Intermediate Hamiltonians for the soft-core Coulomb potential in two dimensions

In the continuum in two dimensions, H = −½∇² + V(r) in atomic units, with V(r) = −1/√(r² + 0.25). Bound the lowest level E with |m| = 1 and with |m| = 2, by splitting off a solvable Coulomb Hamiltonian H₀ and projecting the rest on N functions. Errors, in brackets, are relative to the binding energy.

Bounds are rounded outwards (lower ones down, upper ones up), and the Sturmians' κ and Z in the safe direction. Errors come from the printed numbers.

Write H = H₀ + W with W > 0. By Cauchy–Schwarz, W ≥ Σ|i⟩(B⁻¹)ᵢⱼ⟨j| for any N functions, where Bᵢⱼ = ⟨i|1/W|j⟩. Bazley takes H₀'s lowest eigenstates, so the levels are bounded below by those of an N×N matrix, but capped at the first level of H₀ that is left out. Ritz's upper bound uses ⟨i|W|j⟩ in place of B⁻¹. Integrals and eigenvalues are enclosed in interval arithmetic, and errors are measured from the middle of a validated node count's interval. The tables give that matrix's lowest eigenvalue, the cap, and the resulting bounds.

For |m| = 1, −0.20043717 < E < −0.20043716, and the next level is between −0.07536 and −0.07535. The base potential −1.05/r leaves W = 1.05/r − 1/√(0.25 + r²). H₀'s levels begin −0.245, −0.0882 and −0.045, and its first two reduced radial functions are r^(3/2) e^(−7r/10) and (1 − 7r/25)r^(3/2) e^(−21r/50). In the first, ⟨1/W⟩ ≈ 44.4353, whose inverse 0.0225046 replaces ⟨W⟩ ≈ 0.0535729. For N = 2, with normalized functions, B ≈ [[44.43533, −22.54309], [−22.54309, 165.0525]] and B⁻¹ ≈ [[0.0241801, 0.00330255], [0.00330255, 0.00650974]].
N | matrix's lowest | cap | lower | Ritz | lower, next level
1 | −0.2225 | −0.0882 | −0.223 (11%) | −0.1914 (4.5%) | −0.0882 (17%)
2 | −0.2209 | −0.045 | −0.221 (10%) | −0.1942 (3.1%) | −0.0817 (8.4%)
3 | −0.2204 | −49/1800 | −0.221 (10%) | −0.1948 (2.8%) | −0.0812 (7.8%)
4 | −0.2202 | −441/24200 | −0.221 (10%) | −0.1951 (2.7%) | −0.0811 (7.6%)
6 | −0.2200 | −0.0098 | −0.220 (9.8%) | −0.1952 (2.6%) | −0.0809 (7.4%)

The deeper base −4.7/r, tuned for N = 6, has the levels −2209/450, −1.7672 and −2209/2450. In its lowest state, ⟨1/W⟩ ≈ 0.1637213, whose inverse 6.10794 replaces ⟨W⟩ ≈ 8.52120. For N = 2, with normalized functions, B ≈ [[0.1637213, −0.06434472], [−0.06434472, 0.5126394]] and B⁻¹ ≈ [[6.42488, 0.806428], [0.806428, 2.05191]].
N | matrix's lowest | cap | lower | Ritz | lower, next level
1 | 1.199 | −1.7672 | −1.77 (783%) | 3.62 (1910%) | −1.77 (2250%)
2 | −0.1142 | −2209/2450 | −0.902 (350%) | −0.057 (72%) | −0.902 (1100%)
3 | −0.19848 | −2209/4050 | −0.546 (172%) | −0.1931 (3.7%) | −0.546 (625%)
4 | −0.20161 | −2209/6050 | −0.366 (83%) | −0.1993 (0.57%) | −0.366 (386%)
6 | −0.20163 | −0.196356 | −0.2017 (0.63%) | −0.1993 (0.57%) | −0.197 (161%)
The cap sets the lower bound on E at N = 1, 2, 3 and 4.

Bound Coulomb states are not complete, but the Sturmians Sₙ, which are r^(3/2) e^(−κr) times Laguerre polynomials orthonormal in the weight 1/r, are. With a base −Z/r, they make H₀ + ½κ² diagonal, with entries κ(n + 1.5) − Z for n = 0, 1, …. Projecting W on Sₙ/r then proves E ≥ −½κ² if that diagonal plus B⁻¹ is positive, and no omitted entry is negative. Any Z ≥ 1 keeps W positive, and Z is taken about as large as the omitted entries allow. The Ritz column uses its own κ, at which −½κ² is its result. For N = 1, κ = 0.6345 and Z = 1.58 give the entries −0.62825 and 0.00625, and B⁻¹ ≈ 0.628256 lifts the first to 6.0×10⁻⁶. For N = 2, κ = 0.63349 and Z = 2.2 give the entries −1.249765, −0.616275 and 0.017215. Then B ≈ [[0.79917159, −0.028380838], [−0.028380838, 0.79627807]], and the sum [[0.00311656, 0.0446550], [0.0446550, 0.641159]] has determinant 4.1×10⁻⁶.
N | κ | Z | lower | Sturmian Ritz | time
1 | 0.6345 | 1.58 | −0.20130 (0.43%) | −0.1983 (1.1%) | 0.1 s
2 | 0.63349 | 2.2 | −0.20066 (0.11%) | −0.19977 (0.33%) | 0.4 s
3 | 0.63327 | 2.8 | −0.200516 (0.039%) | −0.20017 (0.13%) | 0.6 s
4 | 0.633193 | 3.4 | −0.200467 (0.015%) | −0.20031 (0.063%) | 0.9 s
6 | 0.6331537 | 4.7 | −0.2004419 (0.0024%) | −0.200409 (0.014%) | 1.5 s
From below, one Sturmian beats the best result with six bound states.

For |m| = 2, −0.079010349 < E < −0.079010348, and the next level is between −0.040459 and −0.040458. With the base −1.05/r, H₀'s levels begin −0.0882, −0.045 and −49/1800, and its first two reduced radial functions are r^(5/2) e^(−21r/50) and (1 − 3r/25)r^(5/2) e^(−3r/10). In the first, ⟨1/W⟩ ≈ 135.417, whose inverse 0.00738460 replaces ⟨W⟩ ≈ 0.00958253. For N = 2, with normalized functions, B ≈ [[135.417, −49.8341], [−49.8341, 310.330]] and B⁻¹ ≈ [[0.00784840, 0.00126033], [0.00126033, 0.00342477]].
N | matrix's lowest | cap | lower | Ritz | lower, next level
1 | −0.08082 | −0.045 | −0.0809 (2.4%) | −0.07861 (0.51%) | −0.0450 (11%)
2 | −0.08039 | −49/1800 | −0.0804 (1.8%) | −0.07881 (0.25%) | −0.0416 (2.8%)
3 | −0.08026 | −441/24200 | −0.0803 (1.6%) | −0.07885 (0.20%) | −0.04131 (2.1%)
4 | −0.08019 | −441/33800 | −0.0802 (1.5%) | −0.07886 (0.19%) | −0.04123 (1.9%)
6 | −0.08013 | −441/57800 | −0.0802 (1.5%) | −0.07888 (0.16%) | −0.04117 (1.8%)

The deeper base −3.3/r, tuned for N = 6, has the levels −0.8712, −1089/2450 and −121/450. In its lowest state, ⟨1/W⟩ ≈ 0.976950, whose inverse 1.02359 replaces ⟨W⟩ ≈ 1.24440. For N = 2, with normalized functions, B ≈ [[0.976950, −0.336118], [−0.336118, 2.16799]] and B⁻¹ ≈ [[1.08127, 0.167636], [0.167636, 0.487247]].
N | matrix's lowest | cap | lower | Ritz | lower, next level
1 | 0.1524 | −1089/2450 | −0.445 (463%) | 0.374 (573%) | −0.445 (1000%)
2 | −0.06094 | −121/450 | −0.269 (240%) | −0.0511 (35%) | −0.269 (565%)
3 | −0.078349 | −0.18 | −0.180 (128%) | −0.0776 (1.8%) | −0.180 (345%)
4 | −0.0790405 | −1089/8450 | −0.1289 (63%) | −0.078964 (0.059%) | −0.1289 (219%)
6 | −0.0790432 | −0.0753633 | −0.079044 (0.043%) | −0.078969 (0.052%) | −0.0754 (86%)
The cap sets the lower bound on E at N = 1, 2, 3 and 4.

With Sturmians, the entries are κ(n + 2.5) − Z. For N = 1, κ = 0.397555 and Z = 1.39 give the entries −0.3961125 and 0.0014425, and B⁻¹ ≈ 0.3961143 lifts the first to 1.8×10⁻⁶. For N = 2, κ = 0.39753 and Z = 1.78 give the entries −0.786175, −0.388645 and 0.008885. Then B ≈ [[1.2719223, −0.0085763561], [−0.0085763561, 1.2688112]], and the sum [[0.00007238, 0.005315], [0.005315, 0.3995]] has determinant 6.7×10⁻⁷.
N | κ | Z | lower | Sturmian Ritz | time
1 | 0.397555 | 1.39 | −0.079025 (0.019%) | −0.078990 (0.026%) | 0.1 s
2 | 0.39753 | 1.78 | −0.0790151 (0.0060%) | −0.0790023 (0.010%) | 0.4 s
3 | 0.3975238 | 2.1 | −0.0790126 (0.0028%) | −0.0790063 (0.0051%) | 0.5 s
4 | 0.3975208 | 2.5 | −0.0790114 (0.0013%) | −0.0790080 (0.0030%) | 0.7 s
6 | 0.39751891 | 3.3 | −0.07901065 (0.00038%) | −0.07900948 (0.0011%) | 1.3 s
From below, one Sturmian beats the best result with six bound states.